Moment hierarchy for the spin-1/2 Heisenberg model on the stacked triangular lattice, J = (0.8, 1)

Spins 1/2 sit on the infinite stacked triangular lattice (identical layers directly above each other). Its 3D cell has one site (A), and A(1,0,0) is A shifted by (1,0,0) cells. Each cell's four bonds form two symmetry classes:
class 1, J₁ = 0.8: A–A(1,0,0), A–A(0,1,0), A–A(1,−1,0) (in a layer, making sheets)
class 2, J₂ = 1: A–A(0,0,1) (between layers, making chains)
H = Σ J Sᵢ·Sⱼ counts each bond once, with ħ = 1. Bound the ground-state energy per site, e.

Bounds and proved ranges are rounded outwards (lower ends down, upper ends up), and a tiny safety margin can shift even round values. Gaps and percentages come from the printed numbers.

Let c₁, c₂ be the means of ⟨S·S⟩ over each class. Then e = 2.4 c₁ + c₂. Squares give a first bound. Their four-spin terms cancel by S×S = iS, and an unbonded pair is given its extreme S·S.
Let S be A's spin, and L₁ the sum over A(1,0,0), A(−1,0,0), A(0,1,0), A(0,−1,0), A(1,−1,0), A(−1,1,0) and L₂ the sum over A(0,0,1), A(0,0,−1). For U = −3.34 S − 0.35 L₁ − 0.45 L₂ + iS×(0.66 L₁ + L₂) and V = 1.68 + S·(0.66 L₁ + L₂),
  0 ≤ U†·U + V² = 11.1891 + 8.0668 S·L₁ + 11.146 S·L₂ + 0.4492 L₁² + 1.305 L₁·L₂ + 0.9525 L₂².
On average S·L₁ = 6c₁, S·L₂ = 2c₂, L₁² ≤ 9 + 12c₁, L₁·L₂ ≤ 3 and L₂² ≤ 2, so 53.7912 c₁ + 22.292 c₂ ≥ −21.0519.
Multiplying by 0.04462 gives e ≥ −0.93934 + R, with the remainder R = −0.00017 c₁ + 0.00534 c₂ (rounded away from zero). Since c₁ ≤ 1/4 and c₂ ≥ −3/4, R ≥ −0.00405. So e ≥ −0.9434.

Any state bounds e from above. These repeat a unit along the given cell vectors, perhaps with commuting or disjoint gates on top, so that interval arithmetic can evaluate them on the infinite lattice.
optimized unit | repeated by | e ≤
six unentangled spins | (2,−1,0) (1,1,0) (0,0,2) | −0.55 + 10⁻⁶
six spins with 24 commuting gates exp(−iθSᶻSᶻ), one a bond, in local axes | (2,−1,0) (1,1,0) (0,0,2) | −0.6703
one 6-site cluster | (2,−1,0) (1,1,0) (0,0,2) | −0.6097
one 6-site cluster joined by one 4-site and one 2-site gate | (2,−1,0) (1,1,0) (0,0,2) | −0.6531

The matrix ⟨P†Q⟩ over any list of operators is positive semidefinite in every state. A ground state averaged over symmetries keeps its energy, so entries can be equated under translations and 24 point operations, and many vanish or coincide by spin symmetries and time reversal. Optimizing over the remaining entries, or moments, is a semidefinite program, whose dual certificate is verified in interval arithmetic. The list is centred on A, with 1 included, and reach is the sum of an operator's sites' distances from the centre, in bonds. For example, with A, A(1,0,0), A(0,0,1) as sites 0 to 2, the matrix's real part, summed over components, includes
P \ Q | S₀ | S₁ | S₂ | iS₀×S₁ | iS₀×S₂
S₀ | 3/4 | c₁ | c₂ | −c₁ | −c₂
S₁ | c₁ | 3/4 | ⟨S₁·S₂⟩ | c₁ | 0
S₂ | c₂ | ⟨S₁·S₂⟩ | 3/4 | 0 | c₂
iS₀×S₁ | −c₁ | c₁ | 0 | 3/8 − (1/2)c₁ | (1/2)⟨S₁·S₂⟩
iS₀×S₂ | −c₂ | 0 | c₂ | (1/2)⟨S₁·S₂⟩ | 3/8 − (1/2)c₂

rung | operators added (how many) | moments | e ≥ | relative gap to −0.6703 | uncertified c₁, c₂ | seconds
1 | Sᵢ to reach 1 (9) | 6 | −1.6501 | 146% | −0.38, −0.75 | <0.1
2 | Sᵢ to reach 2 (35) | 21 | −1.6501 | 146% | −0.38, −0.75 | <0.1
3 | Sᵢ·Sⱼ on bonds to reach 5 (198) | 207 | −1.1165 | 67% | −0.24, −0.53 | 0.5
4 | Sᵢ×Sⱼ on bonds to reach 4 (82) | 345 | −0.7891 | 18% | −0.17, −0.37 | 0.6
5 | rank-2 SᵢSⱼ on bonds to reach 5 (198) | 569 | −0.7891 | 18% | −0.17, −0.37 | 1
6 | products of spins two steps apart to reach 2 (144) | 1307 | −0.7638 | 14% | −0.17, −0.37 | 4
7 | three-spin products to reach 2 (112) | 1307 | −0.7586 | 13% | −0.16, −0.37 | 5
8 | Sᵢ to reach 3 (91); Sᵢ·Sⱼ on bonds to reach 6 (252); Sᵢ×Sⱼ on bonds to reach 6 (252); rank-2 SᵢSⱼ on bonds to reach 6 (252) | 1758 | −0.7449 | 11% | −0.16, −0.36 | 12
Rank 2 is the symmetric traceless part of the tensor product, and pairs two steps apart get all three products. Three-spin products live on connected triples, as Sᵢ(Sⱼ·Sₖ) and Sᵢ·(Sⱼ×Sₖ). The levels of a two-arm star require 2c₂ ≥ −1, but rungs 1, 2 and 3 have −1.50, −1.50 and −1.06. Rung 4 has −0.74.

Starting from rung 7's −0.7586, each group of operators is either dropped or extended by one shell, and the extensions' gains were used to choose rung 8:
operators | e ≥ if dropped | next reach (how many) | moments | e ≥ if extended
Sᵢ | −0.7721 | 3 (91) | 1461 | −0.7496
Sᵢ·Sⱼ on bonds | −0.7604 | 6 (252) | 1409 | −0.7584
Sᵢ×Sⱼ on bonds | −0.7714 | 5 (198) | 1307 | −0.7502
rank-2 SᵢSⱼ on bonds | −0.7586 | 6 (252) | 1604 | −0.7586
products of spins two steps apart | −0.7776 | 3 (288) | 1729 | −0.7562
three-spin products | −0.7638 | 3 (312) | 1495 | −0.7505
Dropping products of spins two steps apart costs most, 0.019 or 22% of that rung's gap. Of the extensions that were run, that of Sᵢ gains most, 0.009 or 10% of that rung's gap. Adding Sᵢ·Sⱼ on bonds gained 0.5336 at first, but only 0.0018 of that is lost by dropping them now.

Rung 8 raises the −0.9434 worked out above to −0.7449, with a separate certificate that isn't printed. So −0.7449 ≤ e ≤ −0.6703, which is 0.1203 to 0.1949 below the unentangled state's −0.55. Diagonalizing 16 sites with periods (2,0,1) (2,−2,−1) (0,2,−2) gives an uncertified −0.6897. Minimizing and maximizing a mean under rung 7 and e ≤ −0.6703 bounds it too.
symmetry-averaged mean | rung 8, uncertified | best trial state | proved range
c₁ | −0.160 | −0.141 | −0.197 to −0.089
c₂ | −0.360 | −0.331 | −0.456 to −0.197
S·S on A–A(1,0,1) (2 steps) | 0.112 | not run | 0.046 to 0.139
S·S on A–A(1,1,0) (2 steps) | 0.174 | not run | ≥ −0.095
S·S on A–A(1,1,1) (3 steps) | −0.183 | not run | −0.323 to 0.128
S·S on A–A(2,0,1) (3 steps) | 0.070 | not run | −0.281 to 0.228
S·S on A–A(1,1,2) (4 steps) | 0.187 | not run | not run

At other values of J₁, rung 7 and a state with commuting gates, its repeating unit and angles chosen afresh for each row, give these bounds, beside the rung's uncertified means:
J₁ | e ≥ | e ≤ | relative gap | c₁ | c₂ | S·S on A–A(1,0,1)
0.2 | −0.5105 | −0.4518 | 13% | −0.10 | −0.45 | 0.09
0.4 | −0.5805 | −0.5143 | 13% | −0.13 | −0.42 | 0.11
0.6 | −0.6650 | −0.5884 | 13% | −0.15 | −0.40 | 0.11
1 | −0.8584 | −0.7573 | 13% | −0.17 | −0.35 | 0.12
1.2 | −0.9623 | −0.8477 | 14% | −0.18 | −0.33 | 0.12
1.6 | −1.1785 | −1.0347 | 14% | −0.18 | −0.30 | 0.11